What an optimal T2′ certificate looks like

Example 1: formaldoxime, in 6-31G

Formaldoxime (CH₃NO, SMILES C=NO). Its nuclei are fixed at these points, in Å:
C −0.162 −1.142 0
N 0.493 −0.07 0
O −0.255 1.099 0
H4 −1.247 −1.199 0
H5 0.41 −2.053 0
H6 0.401 1.81 0
We keep 18 electrons in 30 localized RHF/6-31G orbitals, and freeze 6 core electrons. Filled in Hartree–Fock: 1 = σ(C–N), 2 = πz(C–N), 3 = σ(C–H4), 4 = σ(C–H5), 5 = sp(N), 6 = σ(N–O), 7 = sp(O), 8 = pz(O), 9 = σ(O–H6). Empty: 10 = σ*(C–N), 11 = πz*(C–N), 12 = σ*(C–H4), 13 = σ*(C–H5), 14 = σ*(N–O), 15 = σ*(O–H6). Outer (empty, and beyond the valence shells): 16–19 = s, px, py, pz on C; 20–23 = s, px, py, pz on N; 24–27 = s, px, py, pz on O; 28 = s on H4; 29 = s on H5; 30 = s on H6.

H is the Hamiltonian in these orbitals, defined by its integrals rounded to doubles, and E₀ is its lowest singlet energy, in this finite basis and not the continuum. Energies are in millihartree, measured from the Hartree–Fock energy, rounded to −168.76079 hartree. Hartree–Fock means the solution that our iterations reach, which need not be the lowest. Bounds are proved, rounding errors included, and other numbers are only computed. The bounds are rounded outwards, and the windows between them come from the printed numbers. A solve can stop short of its optimum, usually by under 0.1 millihartree, so two solves of the same program can differ slightly.

A lower bound L comes from a semidefinite program that writes H − L as a sum of squares, plus terms that vanish at this electron number and spin. The P, Q and G conditions supply the squares O†O in which O is a sum of terms a_p a_q (P), of terms a†_p a†_q (Q), or of terms a†_p a_q and a constant (G). The T2′ condition supplies (C + u)†(C + u) + (C + v)(C + v)†, whose three-body parts cancel. Here C is a sum of cubic terms a†_p a_q a_r, and u and v are sums of single annihilators. We use the doublet part of T2′, in which C has spin ½ and is a sum of terms E_pq a_r, where E_pq = a†_p↑ a_q↑ + a†_p↓ a_q↓. The dual program minimizes the energy over one- and two-electron density matrices that give the vanishing terms a zero mean and no allowed square a negative one. No real state need have these relaxed density matrices. A square's mean is a quadratic form in its coefficients, so each condition says that this form's matrix has no negative eigenvalue. To write it, we normal-order the terms with respect to Hartree–Fock, and count distinct products of spin-orbital operators as orthonormal.

An upper bound comes from a trial state, for which we try two or more choices of orbitals and starting point, suggested by a rough solve with T2′, and keep the most promising. Apart from the bound, we compute the state's second-order perturbation correction, from a random sample of its terms if there are too many to sum. After the rough solve, each solve starts near the trial state's density matrices or from an earlier solution, so a relaxed value that hardly affects the lower bound can stay too close to the trial state's.

A selected-CI trial state of about 1 million determinants in localized orbitals gives E₀ ≤ −351.2, and second-order perturbation theory would lower its energy by 4.8. P, Q and G give E₀ ≥ −455.1, so the window between the bounds is 103.9 wide. Adding T2′ gives E₀ ≥ −359.3, a window of 8.1.

Where the energy is. The pair energy of two occupied orbitals is the mean of the terms of H that move an electron from each into the empty orbitals.
pair (a selection) | in the trial state | relaxed, with P, Q and G | relaxed, with T2′ too
1,2: σ(C–N), πz(C–N) | −22.0 | −27.3 | −22.5
2,2: πz(C–N), πz(C–N) | −30.0 | −33.5 | −30.2
3,3: σ(C–H4), σ(C–H4) | −18.3 | −24.5 | −18.7
4,4: σ(C–H5), σ(C–H5) | −18.1 | −24.2 | −18.5
6,6: σ(N–O), σ(N–O) | −23.0 | −27.6 | −23.3
6,8: σ(N–O), pz(O) | −16.8 | −21.0 | −17.4
9,9: σ(O–H6), σ(O–H6) | −19.5 | −24.6 | −19.8

Where the slack is. The certificate isn't unique, since a conserved quantity such as N̂ times an annihilator can be moved between C and u and v. We move all of those out of C, which makes its coefficients traceless. A block's weight is the sum of its squared coefficients, its rank counts its orthogonal squares that weigh over 1 millihartree, and its slack is the mean of its squares in the trial state. The slacks add up to the window, apart from rounding. A spin multiplet of squares counts once in the rank, and in full in the weight. With T2′, the ranks can depend on how many squares our solver starts with, and need not be what the optimum requires. With P, Q and G alone:
block | rank | weight | slack
singlet P | 217 | 15000 | 8.70
triplet P | 160 | 30000 | 9.92
singlet Q | 27 | 2600 | 7.43
triplet Q | 5 | 760 | 2.01
singlet G | 200 | 38000 | 57.28
triplet G | 117 | 17000 | 18.39
With T2′:
block | rank | weight | slack
singlet P | 92 | 6800 | 0.10
triplet P | 65 | 4600 | 0.01
singlet Q | 4 | 440 | 0.08
triplet Q | 0 | under 1 | 0.00
singlet G | 19 | 2900 | 1.14
triplet G | 12 | 300 | 0.00
T2′ | 32 | 46000 | 6.63

Dressed annihilators. The Hartree–Fock state is annihilated by a_s if s is empty and by a†_s if s is filled. So call a_s the leading term of s, in u if s is empty and in v if it is filled. Let Z be the Gram matrix of the T2′ squares' coefficients, shared equally between the two spins, and let W be its block on the leading terms. Column s of Z W⁻¹ defines a square τ_s with the coefficient 1 on the leading term of s and 0 on the other leading terms. With no repulsion, W could be f − μ on the empty orbitals and μ − f on the filled ones, for the Fock matrix f and a Fermi level μ. The table compares them, for the valence orbitals and one outer orbital of each type. It then gives, in thousandths, the trial state's mean of the leading term's square alone (n_s or 1 − n_s, for one spin), its mean of τ_s, and the mean of τ_s at the relaxed density matrices of P, Q and G, where a negative value is a violation. We start the solver with each W_ss near |f_ss − μ|. We stop it once the bound has settled, so a W_ss that hardly affects the bound can still be well off its optimal value.
orbital (a selection) | f_ss | W_ss | leading term alone | τ_s | τ_s, relaxed
1 σ(C–N) | −1094 | 729 | 11.5 | 0.34 | −8.2
2 πz(C–N) | −473 | 222 | 46.6 | 0.80 | −11.0
3 σ(C–H4) | −718 | 431 | 13.8 | 0.41 | −7.9
4 σ(C–H5) | −722 | 439 | 13.8 | 0.42 | −8.3
5 sp(N) | −589 | 256 | 13.7 | 0.79 | −3.4
6 σ(N–O) | −926 | 602 | 22.1 | 0.53 | −8.7
7 sp(O) | −809 | 461 | 9.6 | 0.41 | −3.9
8 pz(O) | −537 | 215 | 14.6 | 0.71 | −3.3
9 σ(O–H6) | −1019 | 697 | 13.1 | 0.27 | −4.7
10 σ*(C–N) | 844 | 641 | 11.3 | 0.28 | −6.9
11 πz*(C–N) | 218 | 88 | 48.7 | 1.17 | −15.8
12 σ*(C–H4) | 628 | 475 | 11.4 | 0.28 | −4.7
13 σ*(C–H5) | 631 | 473 | 10.4 | 0.23 | −3.4
14 σ*(N–O) | 485 | 275 | 24.0 | 0.64 | −11.8
15 σ*(O–H6) | 521 | 353 | 12.2 | 0.26 | −2.0
16 outer s(C) | 970 | 836 | 1.3 | 0.08 | −0.6
17 outer px(C) | 919 | 789 | 1.5 | 0.09 | −0.3
20 outer s(N) | 1472 | 1280 | 2.9 | 0.09 | −0.7
21 outer px(N) | 1051 | 878 | 4.7 | 0.13 | −0.9
24 outer s(O) | 1778 | 1558 | 3.1 | 0.08 | −0.7
25 outer px(O) | 1346 | 1134 | 4.8 | 0.12 | −1.0
28 outer s(H4) | 842 | 713 | 1.4 | 0.08 | −0.1

Off the diagonal:
orbitals (a selection) | f_st | W_st
7,9 (occupied) | −267 | 243
6,7 (occupied) | −216 | 186
6,9 (occupied) | −204 | 172
1,6 (occupied) | −164 | 143
13,29 (empty) | 403 | 334
12,28 (empty) | 390 | 325
15,30 (empty) | 383 | 317
10,18 (empty) | −239 | −197

Double excitations. If the state has the amplitude t on the excitation i↑ j↓ → a↑ b↓, then to first order τ_a needs the term −t E_bj a_i and τ_i the term t E_jb a_a, in order to vanish on it. First-order perturbation theory with the diagonal of f gives t = −(ai|bj)/Δ, where Δ = f_aa + f_bb − f_ii − f_jj. The trial state's counterpart is ⟨a†_a↑ a†_b↓ a_j↓ a_i↑⟩.
i,j → a,b (a selection) | (ai|bj) | Δ | first-order t | trial state | coefficient in τ_a | in τ_i
1,1 → 10,10: σ(C–N), σ(C–N) → σ*(C–N), σ*(C–N) | 161 | 3876 | −0.042 | −0.049 | 0.048 | −0.048
1,2 → 10,11: σ(C–N), πz(C–N) → σ*(C–N), πz*(C–N) | 123 | 2629 | −0.047 | −0.047 | 0.051 | −0.050
2,2 → 11,11: πz(C–N), πz(C–N) → πz*(C–N), πz*(C–N) | 160 | 1382 | −0.116 | −0.165 | 0.167 | −0.172
2,8 → 11,11: πz(C–N), pz(O) → πz*(C–N), πz*(C–N) | −8 | 1446 | 0.006 | 0.030 | −0.039 | 0.026
3,3 → 12,12: σ(C–H4), σ(C–H4) → σ*(C–H4), σ*(C–H4) | 157 | 2692 | −0.058 | −0.079 | 0.071 | −0.066
4,4 → 13,13: σ(C–H5), σ(C–H5) → σ*(C–H5), σ*(C–H5) | 158 | 2706 | −0.058 | −0.079 | 0.072 | −0.063
5,5 → 11,11: sp(N), sp(N) → πz*(C–N), πz*(C–N) | 45 | 1614 | −0.028 | −0.031 | 0.034 | −0.055
5,5 → 14,14: sp(N), sp(N) → σ*(N–O), σ*(N–O) | 44 | 2148 | −0.020 | −0.029 | 0.033 | −0.043
5,5 → 21,21: sp(N), sp(N) → outer px(N), outer px(N) | 81 | 3280 | −0.025 | −0.032 | 0.033 | −0.017
6,6 → 14,14: σ(N–O), σ(N–O) → σ*(N–O), σ*(N–O) | 207 | 2822 | −0.073 | −0.094 | 0.091 | −0.097
7,7 → 25,25: sp(O), sp(O) → outer px(O), outer px(O) | 93 | 4310 | −0.022 | −0.028 | 0.030 | −0.023
8,6 → 11,14: pz(O), σ(N–O) → πz*(C–N), σ*(N–O) | −48 | 2166 | 0.022 | 0.027 | −0.031 | 0.031
8,8 → 27,27: pz(O), pz(O) → outer pz(O), outer pz(O) | 149 | 3460 | −0.043 | −0.047 | 0.048 | −0.023
9,8 → 15,27: σ(O–H6), pz(O) → σ*(O–H6), outer pz(O) | −96 | 3270 | 0.029 | 0.028 | −0.026 | 0.026
9,9 → 15,15: σ(O–H6), σ(O–H6) → σ*(O–H6), σ*(O–H6) | 180 | 3080 | −0.058 | −0.076 | 0.064 | −0.069

Other terms. These are the largest coefficients of E_pq a_r in some of the τ_s. Before each we give the integral (sr|pq), to which its product with a†_s contributes.

τ_5, led by sp(N):
p,q,r | (sr|pq) | coefficient
5,5,5: sp(N), sp(N), sp(N) | 786 | −0.23
21,21,5: outer px(N), outer px(N), sp(N) | 541 | −0.20
20,21,5: outer s(N), outer px(N), sp(N) | 108 | −0.15
22,22,5: outer py(N), outer py(N), sp(N) | 490 | −0.15
21,20,5: outer px(N), outer s(N), sp(N) | 108 | −0.15
20,20,5: outer s(N), outer s(N), sp(N) | 520 | −0.13
28,12,12: outer s(H4), σ*(C–H4), σ*(C–H4) | −8 | 0.09
23,23,5: outer pz(N), outer pz(N), sp(N) | 507 | −0.09

τ_6, led by σ(N–O):
p,q,r | (sr|pq) | coefficient
7,7,14: sp(O), sp(O), σ*(N–O) | −183 | 0.14
8,8,14: pz(O), pz(O), σ*(N–O) | −169 | 0.13
27,27,14: outer pz(O), outer pz(O), σ*(N–O) | −136 | 0.12
9,9,14: σ(O–H6), σ(O–H6), σ*(N–O) | −155 | 0.12
25,25,14: outer px(O), outer px(O), σ*(N–O) | −127 | 0.11
26,26,14: outer py(O), outer py(O), σ*(N–O) | −121 | 0.11
15,15,14: σ*(O–H6), σ*(O–H6), σ*(N–O) | −121 | 0.11
5,5,14: sp(N), sp(N), σ*(N–O) | 147 | −0.10

How the squares rebuild H. The term a†_s↑ a†_p↓ a_q↓ a_r↑ has the coefficient (sr|pq) in H. The T2′ squares supply it through products of a cubic term with a single operator from u or v, which can carry any of the four indices, and through products of two cubic terms. Up to rounding, the parts in each row add up to the integral.
integral (a selection) | value | single s | single r | single p | single q | two cubic terms | P | Q and G
(1,2|1,2) | 69 | 21 | 6 | 21 | 6 | 6 | 0 | 10
(1,2|20,23) | 47 | 23 | 8 | 3 | 4 | 10 | 0 | 0
(2,5|11,5) | −41 | 1 | −14 | −4 | −16 | −5 | 0 | −2
(2,11|23,11) | −79 | −16 | −1 | −28 | 2 | −17 | 1 | −20
(3,28|12,28) | −72 | −14 | −20 | 1 | −21 | 3 | −19 | −1
(6,7|14,7) | −37 | 2 | −15 | −3 | −15 | −4 | 0 | −3
(6,14|6,14) | 207 | 52 | 26 | 52 | 26 | 14 | 1 | 35
(7,8|7,8) | 99 | 13 | 6 | 13 | 6 | 0 | 0 | 60
(7,8|24,27) | 73 | 22 | 17 | 9 | 18 | 8 | 0 | 0
(9,15|9,15) | 180 | 42 | 30 | 42 | 30 | −4 | 11 | 28
(13,29|13,29) | 83 | −4 | −23 | −4 | −23 | −5 | 142 | 0
(15,30|15,30) | 100 | −4 | 4 | −4 | 4 | −9 | 106 | 2

Example 2: nitrosomethane with its C–H6 bond stretched to 1.50 Å, in 6-31G

The definitions and methods carry over from above, with every symbol now referring to this example.

Nitrosomethane (CH₃NO, SMILES CN=O), with its C–H6 bond stretched from 1.09 to 1.50 Å. Its nuclei are fixed at these points, in Å:
C 0.124 −1.089 0
N −0.51 0.203 0
O 0.213 1.173 0
H4 −0.25 −1.62 −0.876
H5 −0.25 −1.62 0.876
H6 1.623 −1.032 0
We keep 18 electrons in 30 localized RHF/6-31G orbitals, and freeze 6 core electrons. Filled in Hartree–Fock: 1 = σ(C–N), 2 = σ(C–H4), 3 = σ(C–H5), 4 = σ(C–H6), 5 = sp(N), 6 = σ(N–O), 7 = πz(N–O), 8 = sp(O), 9 = p(O). Empty: 10 = σ*(C–N), 11 = σ*(C–H4), 12 = σ*(C–H5), 13 = σ*(C–H6), 14 = σ*(N–O), 15 = πz*(N–O). Outer (empty, and beyond the valence shells): 16–19 = s, px, py, pz on C; 20–23 = s, px, py, pz on N; 24–27 = s, px, py, pz on O; 28 = s on H4; 29 = s on H5; 30 = s on H6.

Energies are in millihartree, measured from the Hartree–Fock energy, rounded to −168.67914 hartree.

A selected-CI trial state of about 1 million determinants in localized orbitals gives E₀ ≤ −367.3, and second-order perturbation theory would lower its energy by 5.6. P, Q and G give E₀ ≥ −485.9, so the window between the bounds is 118.6 wide. Adding T2′ gives E₀ ≥ −377.5, a window of 10.2.

Where the energy is.
pair (a selection) | in the trial state | relaxed, with P, Q and G | relaxed, with T2′ too
1,1: σ(C–N), σ(C–N) | −16.5 | −23.6 | −16.9
2,2: σ(C–H4), σ(C–H4) | −18.0 | −24.6 | −18.4
4,4: σ(C–H6), σ(C–H6) | −27.7 | −32.7 | −28.1
5,5: sp(N), sp(N) | −14.0 | −21.6 | −14.7
6,6: σ(N–O), σ(N–O) | −15.5 | −21.0 | −15.9
6,7: σ(N–O), πz(N–O) | −32.3 | −36.0 | −32.9
7,7: πz(N–O), πz(N–O) | −37.2 | −39.1 | −37.2
7,8: πz(N–O), sp(O) | −13.5 | −17.5 | −14.0
7,9: πz(N–O), p(O) | −15.6 | −18.7 | −16.3
8,8: sp(O), sp(O) | −9.9 | −15.1 | −10.3
8,9: sp(O), p(O) | −11.5 | −15.3 | −12.1

Where the slack is. With P, Q and G alone:
block | rank | weight | slack
singlet P | 221 | 16000 | 10.24
triplet P | 160 | 29000 | 10.12
singlet Q | 29 | 2800 | 9.79
triplet Q | 8 | 1100 | 3.77
singlet G | 196 | 36000 | 64.14
triplet G | 117 | 15000 | 20.46
With T2′:
block | rank | weight | slack
singlet P | 90 | 6800 | 0.13
triplet P | 58 | 3800 | 0.01
singlet Q | 4 | 510 | 0.12
triplet Q | 0 | under 1 | 0.00
singlet G | 21 | 3100 | 1.48
triplet G | 11 | 250 | 0.01
T2′ | 32 | 46000 | 8.32

Dressed annihilators.
orbital (a selection) | f_ss | W_ss | leading term alone | τ_s | τ_s, relaxed
1 σ(C–N) | −937 | 529 | 16.4 | 0.78 | −6.7
2 σ(C–H4) | −730 | 388 | 14.4 | 0.64 | −10.4
3 σ(C–H5) | −730 | 388 | 14.4 | 0.64 | −10.4
4 σ(C–H6) | −550 | 237 | 31.8 | 0.80 | −10.4
5 sp(N) | −647 | 239 | 15.9 | 1.70 | 7.5
6 σ(N–O) | −1268 | 828 | 14.8 | 0.40 | −6.7
7 πz(N–O) | −579 | 258 | 51.8 | 1.02 | −17.2
8 sp(O) | −972 | 537 | 8.8 | 0.41 | −6.7
9 p(O) | −556 | 138 | 11.7 | 1.57 | 21.8
10 σ*(C–N) | 533 | 416 | 17.0 | 0.62 | −12.5
11 σ*(C–H4) | 577 | 482 | 11.0 | 0.34 | −2.8
12 σ*(C–H5) | 577 | 482 | 11.0 | 0.34 | −2.8
13 σ*(C–H6) | 286 | 229 | 31.5 | 0.87 | −9.5
14 σ*(N–O) | 700 | 538 | 17.1 | 0.48 | −9.8
15 πz*(N–O) | 145 | 49 | 53.2 | 2.47 | 7.7
16 outer s(C) | 1264 | 1156 | 0.9 | 0.07 | −0.2
17 outer px(C) | 841 | 760 | 1.7 | 0.13 | −0.6
20 outer s(N) | 1350 | 1218 | 3.1 | 0.13 | −0.9
21 outer px(N) | 968 | 861 | 4.6 | 0.17 | −1.1
24 outer s(O) | 1698 | 1522 | 3.7 | 0.11 | −0.8
25 outer px(O) | 1234 | 1085 | 5.7 | 0.16 | −1.2
28 outer s(H4) | 853 | 767 | 1.2 | 0.09 | 0.0

Off the diagonal:
orbitals (a selection) | f_st | W_st
6,8 (occupied) | −327 | 288
1,6 (occupied) | −177 | 156
1,5 (occupied) | −175 | 155
5,6 (occupied) | −150 | 136
11,28 (empty) | 396 | 327
13,30 (empty) | 244 | 187
20,22 (empty) | −191 | −181
10,18 (empty) | −189 | −144

Double excitations.
i,j → a,b (a selection) | (ai|bj) | Δ | first-order t | trial state | coefficient in τ_a | in τ_i
1,1 → 10,10: σ(C–N), σ(C–N) → σ*(C–N), σ*(C–N) | 169 | 2940 | −0.057 | −0.074 | 0.072 | −0.072
1,7 → 10,15: σ(C–N), πz(N–O) → σ*(C–N), πz*(N–O) | −52 | 2194 | 0.024 | 0.021 | −0.021 | 0.021
2,2 → 11,11: σ(C–H4), σ(C–H4) → σ*(C–H4), σ*(C–H4) | 156 | 2614 | −0.060 | −0.081 | 0.076 | −0.059
3,3 → 29,29: σ(C–H5), σ(C–H5) → outer s(H5), outer s(H5) | 71 | 3166 | −0.022 | −0.024 | 0.020 | −0.017
3,4 → 12,13: σ(C–H5), σ(C–H6) → σ*(C–H5), σ*(C–H6) | 43 | 2143 | −0.020 | −0.021 | 0.021 | −0.010
4,4 → 13,13: σ(C–H6), σ(C–H6) → σ*(C–H6), σ*(C–H6) | 160 | 1672 | −0.096 | −0.150 | 0.129 | −0.139
4,4 → 30,30: σ(C–H6), σ(C–H6) → outer s(H6), outer s(H6) | 66 | 2970 | −0.022 | −0.020 | 0.017 | −0.013
5,5 → 15,15: sp(N), sp(N) → πz*(N–O), πz*(N–O) | 58 | 1584 | −0.037 | −0.051 | 0.061 | −0.093
5,5 → 20,20: sp(N), sp(N) → outer s(N), outer s(N) | 65 | 3994 | −0.016 | −0.020 | 0.021 | −0.003
5,5 → 20,21: sp(N), sp(N) → outer s(N), outer px(N) | −65 | 3612 | 0.018 | 0.023 | −0.025 | 0.003
5,5 → 21,21: sp(N), sp(N) → outer px(N), outer px(N) | 81 | 3230 | −0.025 | −0.032 | 0.033 | −0.007
5,9 → 15,15: sp(N), p(O) → πz*(N–O), πz*(N–O) | 2 | 1493 | −0.001 | −0.020 | 0.030 | −0.028
6,6 → 14,14: σ(N–O), σ(N–O) → σ*(N–O), σ*(N–O) | 205 | 3936 | −0.052 | −0.060 | 0.058 | −0.063
6,7 → 14,15: σ(N–O), πz(N–O) → σ*(N–O), πz*(N–O) | 153 | 2692 | −0.057 | −0.055 | 0.058 | −0.065
7,6 → 14,15: πz(N–O), σ(N–O) → σ*(N–O), πz*(N–O) | 27 | 2692 | −0.010 | −0.021 | 0.013 | −0.020
7,7 → 15,15: πz(N–O), πz(N–O) → πz*(N–O), πz*(N–O) | 188 | 1448 | −0.130 | −0.172 | 0.141 | −0.178
7,9 → 15,25: πz(N–O), p(O) → πz*(N–O), outer px(O) | 59 | 2514 | −0.023 | −0.018 | 0.017 | −0.020
8,8 → 15,15: sp(O), sp(O) → πz*(N–O), πz*(N–O) | 61 | 2234 | −0.027 | −0.027 | 0.025 | −0.048
8,8 → 24,24: sp(O), sp(O) → outer s(O), outer s(O) | 100 | 5340 | −0.019 | −0.023 | 0.023 | −0.017
8,9 → 24,25: sp(O), p(O) → outer s(O), outer px(O) | 77 | 4460 | −0.017 | −0.019 | 0.020 | −0.011
9,9 → 25,25: p(O), p(O) → outer px(O), outer px(O) | 100 | 3580 | −0.028 | −0.031 | 0.032 | −0.010
9,9 → 25,26: p(O), p(O) → outer px(O), outer py(O) | −63 | 3580 | 0.018 | 0.020 | −0.020 | 0.005
9,9 → 26,26: p(O), p(O) → outer py(O), outer py(O) | 64 | 3580 | −0.018 | −0.020 | 0.021 | −0.007

Other terms.

τ_4, led by σ(C–H6):
p,q,r | (sr|pq) | coefficient
30,30,4: outer s(H6), outer s(H6), σ(C–H6) | 458 | −0.37
30,30,13: outer s(H6), outer s(H6), σ*(C–H6) | −139 | 0.27
13,13,4: σ*(C–H6), σ*(C–H6), σ(C–H6) | 544 | −0.19
30,13,30: outer s(H6), σ*(C–H6), outer s(H6) | −75 | 0.19
30,13,13: outer s(H6), σ*(C–H6), σ*(C–H6) | −61 | 0.16
4,4,4: σ(C–H6), σ(C–H6), σ(C–H6) | 560 | −0.16
4,13,13: σ(C–H6), σ*(C–H6), σ*(C–H6) | 160 | −0.14
30,4,30: outer s(H6), σ(C–H6), outer s(H6) | 66 | −0.14

τ_10, led by σ*(C–N):
p,q,r | (sr|pq) | coefficient
5,5,1: sp(N), sp(N), σ(C–N) | −146 | −0.09
14,14,1: σ*(N–O), σ*(N–O), σ(C–N) | −138 | −0.08
2,2,1: σ(C–H4), σ(C–H4), σ(C–N) | 84 | 0.08
3,3,1: σ(C–H5), σ(C–H5), σ(C–N) | 84 | 0.08
15,15,1: πz*(N–O), πz*(N–O), σ(C–N) | −125 | −0.08
11,11,1: σ*(C–H4), σ*(C–H4), σ(C–N) | 87 | 0.08
12,12,1: σ*(C–H5), σ*(C–H5), σ(C–N) | 87 | 0.08
6,6,1: σ(N–O), σ(N–O), σ(C–N) | −129 | −0.08

τ_13, led by σ*(C–H6):
p,q,r | (sr|pq) | coefficient
4,4,13: σ(C–H6), σ(C–H6), σ*(C–H6) | 544 | 0.20
30,30,4: outer s(H6), outer s(H6), σ(C–H6) | −139 | −0.16
30,30,13: outer s(H6), outer s(H6), σ*(C–H6) | 476 | 0.15
13,13,13: σ*(C–H6), σ*(C–H6), σ*(C–H6) | 568 | 0.14
13,4,4: σ*(C–H6), σ(C–H6), σ(C–H6) | 160 | 0.13
30,4,30: outer s(H6), σ(C–H6), outer s(H6) | −75 | −0.12
17,13,13: outer px(C), σ*(C–H6), σ*(C–H6) | −60 | −0.11
5,5,5: sp(N), sp(N), sp(N) | 72 | 0.11

τ_14, led by σ*(N–O):
p,q,r | (sr|pq) | coefficient
8,8,8: sp(O), sp(O), sp(O) | 66 | 0.12
8,8,6: sp(O), sp(O), σ(N–O) | −166 | −0.07
9,9,6: p(O), p(O), σ(N–O) | −170 | −0.07
6,6,14: σ(N–O), σ(N–O), σ*(N–O) | 797 | 0.07
15,7,6: πz*(N–O), πz(N–O), σ(N–O) | 153 | 0.06
14,6,6: σ*(N–O), σ(N–O), σ(N–O) | 205 | 0.06
5,5,6: sp(N), sp(N), σ(N–O) | 133 | 0.06
7,15,6: πz(N–O), πz*(N–O), σ(N–O) | 153 | 0.05

How the squares rebuild H.
integral (a selection) | value | single s | single r | single p | single q | two cubic terms | P | Q and G
(6,7|6,7) | 60 | 15 | 5 | 15 | 5 | 7 | 0 | 13
(6,14|6,14) | 205 | 46 | 34 | 46 | 34 | 0 | 0 | 44
(7,8|15,8) | −64 | 1 | −26 | −2 | −28 | −5 | 0 | −4
(7,8|24,27) | 67 | 23 | 14 | 26 | −3 | 6 | 0 | 1
(7,15|7,15) | 188 | 48 | 7 | 48 | 7 | 41 | 1 | 35
(7,15|23,15) | −76 | −15 | 0 | −27 | 1 | −14 | 0 | −20
(7,15|27,15) | −81 | −14 | 0 | −32 | 0 | −15 | 1 | −21
(8,9|8,9) | 130 | 25 | 8 | 25 | 8 | 2 | 0 | 62
(8,9|24,26) | −55 | −23 | −8 | −4 | −12 | −8 | 0 | 0
(13,30|13,30) | 92 | −1 | 7 | −1 | 7 | −3 | 83 | 0
(20,23|20,23) | 89 | 1 | 6 | 1 | 6 | 13 | 62 | 1

Example 3: formyl cyanide with its C2–C3 bond stretched to 1.95 Å, in 6-31G

The definitions and methods carry over from above, with every symbol now referring to this example.

Formyl cyanide (C₂HNO, SMILES O=CC#N, with its heavy atoms numbered from the left), with its C2–C3 bond stretched from 1.45 to 1.95 Å. Its nuclei are fixed at these points, in Å:
O −0.326 −1.801 0
C2 0.456 −0.896 0
C3 −0.006 0.998 0
N −0.235 2.12 0
H 1.555 −1.045 0
We keep 20 electrons in 34 delocalized RHF/6-31G orbitals, and freeze 8 core electrons. They are named by their main parts. Filled in Hartree–Fock: 1 = sp(O) + σ(O–C2), 2 = σ(C3–N), 3 = sp(O) − σ(C2–H), 4 = sp(O) + p(O) − σ(O–C2) − σ(C2–C3) + σ(C2–H), 5 = sp(O) − p(O) − σ(O–C2) + σ(C2–C3), 6 = πz(O–C2), 7 = p(O) − sp(N), 8 = p(O) + σ(C2–C3) − σ(C2–H) + π(C3–N) + sp(N), 9 = π(C3–N), 10 = πz(C3–N). Empty: 11 = πz*(O–C2), 12 = σ*(C2–C3), 13 = π*(C3–N), 14 = πz*(C3–N), 15 = σ*(C2–C3) − σ*(C2–H), 16 = σ*(O–C2), 17 = σ*(C3–N). Outer (empty, and beyond the valence shells): 18–21 = s, px, py, pz on O; 22–25 = s, px, py, pz on C2; 26–29 = s, px, py, pz on C3; 30–33 = s, px, py, pz on N; 34 = s on H.

Energies are in millihartree, measured from the Hartree–Fock energy, rounded to −205.41607 hartree.

A selected-CI trial state of about 1 million determinants in localized orbitals gives E₀ ≤ −453.0, and second-order perturbation theory would lower its energy by 8.8. P, Q and G give E₀ ≥ −587.6, so the window between the bounds is 134.6 wide. Adding T2′ gives E₀ ≥ −468.9, a window of 15.9.

Where the energy is.
pair (a selection) | in the trial state | relaxed, with P, Q and G | relaxed, with T2′ too
1,6 | −15.0 | −19.2 | −15.4
2,9 | −12.1 | −16.4 | −12.6
2,10 | −13.9 | −18.7 | −14.5
4,6 | −18.3 | −22.5 | −19.2
5,6 | −17.7 | −22.0 | −18.6
6,6 | −28.8 | −31.4 | −29.1
8,9 | −15.4 | −18.9 | −16.3
8,10 | −14.4 | −18.9 | −15.4
9,9 | −18.3 | −21.3 | −18.9
9,10 | −31.0 | −38.4 | −32.3
10,10 | −23.0 | −26.1 | −23.6

Where the slack is. With P, Q and G alone:
block | rank | weight | slack
singlet P | 277 | 18000 | 13.50
triplet P | 209 | 36000 | 12.69
singlet Q | 30 | 2700 | 9.55
triplet Q | 9 | 780 | 2.87
singlet G | 235 | 42000 | 73.27
triplet G | 140 | 17000 | 22.64
With T2′:
block | rank | weight | slack
singlet P | 95 | 6200 | 0.17
triplet P | 70 | 4400 | 0.02
singlet Q | 5 | 530 | 0.19
triplet Q | 0 | under 1 | 0.00
singlet G | 24 | 3800 | 2.31
triplet G | 13 | 380 | 0.01
T2′ | 39 | 53000 | 13.06

Dressed annihilators.
orbital (a selection) | f_ss | W_ss | leading term alone | τ_s | τ_s, relaxed
1 | −1525 | 1004 | 7.2 | 0.26 | −5.3
2 | −1262 | 752 | 8.0 | 0.37 | −7.2
3 | −915 | 483 | 13.8 | 0.70 | −12.6
4 | −747 | 325 | 16.9 | 0.95 | −10.7
5 | −717 | 286 | 18.5 | 1.02 | −12.0
6 | −623 | 252 | 41.9 | 1.18 | −14.3
7 | −586 | 151 | 17.4 | 1.65 | −8.3
8 | −491 | 104 | 30.2 | 2.60 | −10.2
9 | −490 | 125 | 36.6 | 1.67 | −7.0
10 | −489 | 135 | 39.0 | 1.47 | −8.4
11 | 93 | 59 | 41.2 | 2.04 | −1.5
12 | 137 | 117 | 42.8 | 2.91 | −28.8
13 | 277 | 236 | 36.1 | 1.13 | −16.1
14 | 300 | 249 | 34.9 | 1.00 | −16.0
15 | 506 | 456 | 12.9 | 0.51 | −6.7
16 | 747 | 641 | 11.5 | 0.46 | −6.2
17 | 1155 | 1033 | 8.2 | 0.29 | −4.7
18 | 1756 | 1618 | 3.2 | 0.13 | −0.7
19 | 1218 | 1095 | 4.6 | 0.20 | −0.7
22 | 920 | 863 | 1.5 | 0.18 | −0.6
23 | 869 | 821 | 1.5 | 0.19 | −0.6
30 | 1639 | 1475 | 3.3 | 0.14 | −0.5
31 | 1009 | 889 | 2.5 | 0.17 | −0.9
34 | 776 | 730 | 1.0 | 0.12 | 0.1

Off the diagonal:
orbitals (a selection) | f_st | W_st
15,34 (empty) | −354 | −293
28,30 (empty) | −272 | −268
17,26 (empty) | −228 | −196
17,32 (empty) | −216 | −182

Double excitations.
i,j → a,b (a selection) | (ai|bj) | Δ | first-order t | trial state | coefficient in τ_a | in τ_i
1,6 → 16,11 | 93 | 2988 | −0.031 | −0.030 | 0.025 | −0.030
2,10 → 17,14 | 95 | 3206 | −0.030 | −0.029 | 0.025 | −0.028
3,3 → 11,11 | 55 | 2016 | −0.027 | −0.031 | 0.039 | −0.043
3,3 → 15,15 | 82 | 2842 | −0.029 | −0.038 | 0.031 | −0.033
4,4 → 12,12 | 49 | 1768 | −0.028 | −0.029 | 0.028 | −0.037
5,5 → 12,12 | 51 | 1708 | −0.030 | −0.036 | 0.038 | −0.040
5,8 → 12,12 | 34 | 1482 | −0.023 | −0.035 | 0.041 | −0.032
6,4 → 11,12 | 53 | 1600 | −0.033 | −0.031 | 0.029 | −0.037
6,6 → 11,11 | 158 | 1432 | −0.110 | −0.136 | 0.118 | −0.144
7,7 → 13,13 | 44 | 1726 | −0.025 | −0.033 | 0.036 | −0.050
7,7 → 14,14 | 42 | 1772 | −0.024 | −0.031 | 0.034 | −0.047
8,8 → 12,12 | 62 | 1256 | −0.049 | −0.071 | 0.082 | −0.081
8,8 → 13,13 | 43 | 1536 | −0.028 | −0.031 | 0.035 | −0.038
8,9 → 12,12 | −24 | 1255 | 0.019 | 0.030 | −0.034 | 0.033
8,9 → 13,13 | 54 | 1535 | −0.035 | −0.045 | 0.042 | −0.042
8,10 → 13,14 | 52 | 1557 | −0.033 | −0.032 | 0.035 | −0.035
9,9 → 13,13 | 131 | 1534 | −0.085 | −0.102 | 0.102 | −0.104
9,10 → 13,14 | 110 | 1556 | −0.071 | −0.066 | 0.073 | −0.072
10,9 → 13,14 | 13 | 1556 | −0.008 | −0.028 | 0.024 | −0.022
10,10 → 11,14 | −41 | 1371 | 0.030 | 0.037 | −0.042 | 0.038
10,10 → 14,14 | 147 | 1578 | −0.093 | −0.112 | 0.111 | −0.105

Other terms.

τ_8:
p,q,r | (sr|pq) | coefficient
17,17,12 | −108 | 0.24
2,2,12 | −100 | 0.24
1,1,12 | 95 | −0.24
13,13,12 | −91 | 0.23
32,32,7 | −128 | 0.23
10,10,12 | −81 | 0.22
19,19,12 | 75 | −0.22
6,6,12 | 74 | −0.21

τ_13:
p,q,r | (sr|pq) | coefficient
2,9,7 | 43 | 0.13
30,30,9 | −104 | −0.12
7,7,9 | −92 | −0.11
13,9,9 | 131 | 0.10
31,31,9 | −111 | −0.09
32,32,9 | −89 | −0.09
2,7,9 | 57 | 0.08
31,13,13 | 78 | 0.08

How the squares rebuild H.
integral (a selection) | value | single s | single r | single p | single q | two cubic terms | P | Q and G
(1,3|6,11) | 74 | 24 | 0 | 18 | 5 | 16 | 0 | 10
(1,6|1,6) | 99 | 34 | 6 | 34 | 6 | 5 | 0 | 13
(1,6|18,21) | 68 | 34 | 9 | 3 | 11 | 11 | 0 | 0
(3,5|6,11) | 86 | 15 | 3 | 23 | 4 | 29 | 0 | 13
(6,11|6,11) | 158 | 39 | 8 | 39 | 8 | 36 | 2 | 25
(6,11|21,11) | −78 | −11 | 0 | −30 | 2 | −18 | 1 | −21
(7,8|7,8) | 111 | 13 | 9 | 13 | 9 | 31 | 0 | 37
(10,14|10,14) | 147 | 15 | 30 | 15 | 30 | 18 | 1 | 36
(22,25|22,25) | 88 | 0 | 0 | 0 | 0 | 11 | 76 | 0
(26,27|26,27) | 80 | 0 | 2 | 0 | 2 | 15 | 61 | 0